Squares of differential operators for a quartic dispersion

(a) On the line, with p = −i d/dx, let H = p⁴ − (1/2)px²p + 2x⁴ − 3x². Enclose E₀, the infimum of ⟨H⟩.
(b) As in (a), with H = p⁴ − (1/2)px²p + 4x⁴ − 3x².

Bounds are rounded outwards (lower ones down, upper ones up). Gaps and percentages come from the rounded numbers as printed.

(a) H is real, so take ψ real. Products are reduced by parts: ∫fψψ′ = −½∫f′ψ², ∫fψ′ψ″ = −½∫f′ψ′² and ∫fψψ″ = ∫(½f″ψ² − fψ′²).

The squares
  ‖ψ″ + (1/4)x²ψ‖² = ⟨p⁴ − (1/2)px²p + (1/16)x⁴ + 1/2⟩
  (31/16)‖x²ψ − (24/31)ψ‖² = ⟨(31/16)x⁴ − 3x² + 36/31⟩
add up to ⟨H + 103/62⟩, so E₀ ≥ −103/62 > −1.662.

Mixing xψ′ into the squares does better:
  ‖ψ″ + (7/5)x²ψ + (3/2)xψ′ + (7/15)ψ‖² = ⟨p⁴ − (11/20)px²p − (73/30)p² + (49/25)x⁴ − (749/150)x² + 1043/450⟩
  (1/25)‖x²ψ + (5/6)xψ′ − (1/2)ψ‖² = ⟨(1/36)px²p + (1/25)x⁴ − (7/50)x² + 2/75⟩
  (1/45)‖xψ′ + (3/4)ψ‖² = ⟨(1/45)px²p − 1/240⟩
  (73/30)‖ψ′ + (68/73)xψ‖² = ⟨(73/30)p² + (2312/1095)x² − 34/15⟩
  (8/365)‖xψ‖² = ⟨(8/365)x²⟩
These add up to ⟨H + 53/720⟩, so E₀ ≥ −53/720 > −0.074.

The state e^(−x²/2) has ⟨p⁴⟩ = 3/4, ⟨px²p⟩ = 3/4, ⟨x⁴⟩ = 3/4 and ⟨x²⟩ = 1/2, so E₀ ≤ 3/4 − 3/8 + 3/2 − 3/2 = 3/8 = 0.375.

The state (1 + x²/2)e^(−3x²/4) has ⟨p⁴⟩ = 171/272, ⟨px²p⟩ = 59/68, ⟨x⁴⟩ = 131/153 and ⟨x²⟩ = 29/51, so E₀ ≤ 171/272 − 59/136 + 262/153 − 29/17 = 29/144 < 0.202.

So −0.074 ≤ E₀ ≤ 0.202, a gap of 18% of the height above the least value of H's Weyl symbol (1.50). Numerically (uncertified) E₀ ≈ 0.0919. On the same scale the lower bounds −1.662 and −0.074 miss it by 117% and 11%, and the upper bounds 0.375 and 0.202 by 19% and 7.3%.

(b) The squares
  ‖ψ″ + (1/4)x²ψ + (3/8)ψ‖² = ⟨p⁴ − (1/2)px²p − (3/4)p² + (1/16)x⁴ + (3/16)x² + 41/64⟩
  (63/16)‖x²ψ − (1/2)ψ‖² = ⟨(63/16)x⁴ − (63/16)x² + 63/64⟩
  (3/4)‖ψ′ + xψ‖² = ⟨(3/4)p² + (3/4)x² − 3/4⟩
add up to ⟨H + 7/8⟩, so E₀ ≥ −7/8 > −0.88.

Mixing xψ′ into the squares does better:
  ‖ψ″ + 2x²ψ + (28/15)xψ′ + (23/30)ψ‖² = ⟨p⁴ − (116/225)px²p − (17/5)p² + 4x⁴ − (122/15)x² + 947/300⟩
  (7/450)‖xψ′ + (1/7)ψ‖² = ⟨(7/450)px²p − 1/525⟩
  (17/5)‖ψ′ + (125/102)xψ‖² = ⟨(17/5)p² + (3125/612)x² − 25/6⟩
  (83/3060)‖xψ‖² = ⟨(83/3060)x²⟩
These add up to ⟨H − 85/84⟩, so E₀ ≥ 85/84 > 1.01.

The state e^(−3x²/4) has ⟨p⁴⟩ = 27/16, ⟨px²p⟩ = 3/4, ⟨x⁴⟩ = 1/3 and ⟨x²⟩ = 1/3, so E₀ ≤ 27/16 − 3/8 + 4/3 − 1 = 79/48 < 1.65.

The state (1 + x²/2)e^(−x²) has ⟨p⁴⟩ = 105/83, ⟨px²p⟩ = 273/332, ⟨x⁴⟩ = 537/1328 and ⟨x²⟩ = 127/332, so E₀ ≤ 105/83 − 273/664 + 537/332 − 381/332 = 879/664 < 1.33.

So 1.01 ≤ E₀ ≤ 1.33, a gap of 16% of the height above the least value of H's Weyl symbol (2.02). Numerically (uncertified) E₀ ≈ 1.202. On the same scale the lower bounds −0.88 and 1.01 miss it by 103% and 9.5%, and the upper bounds 1.65 and 1.33 by 22% and 6.3%.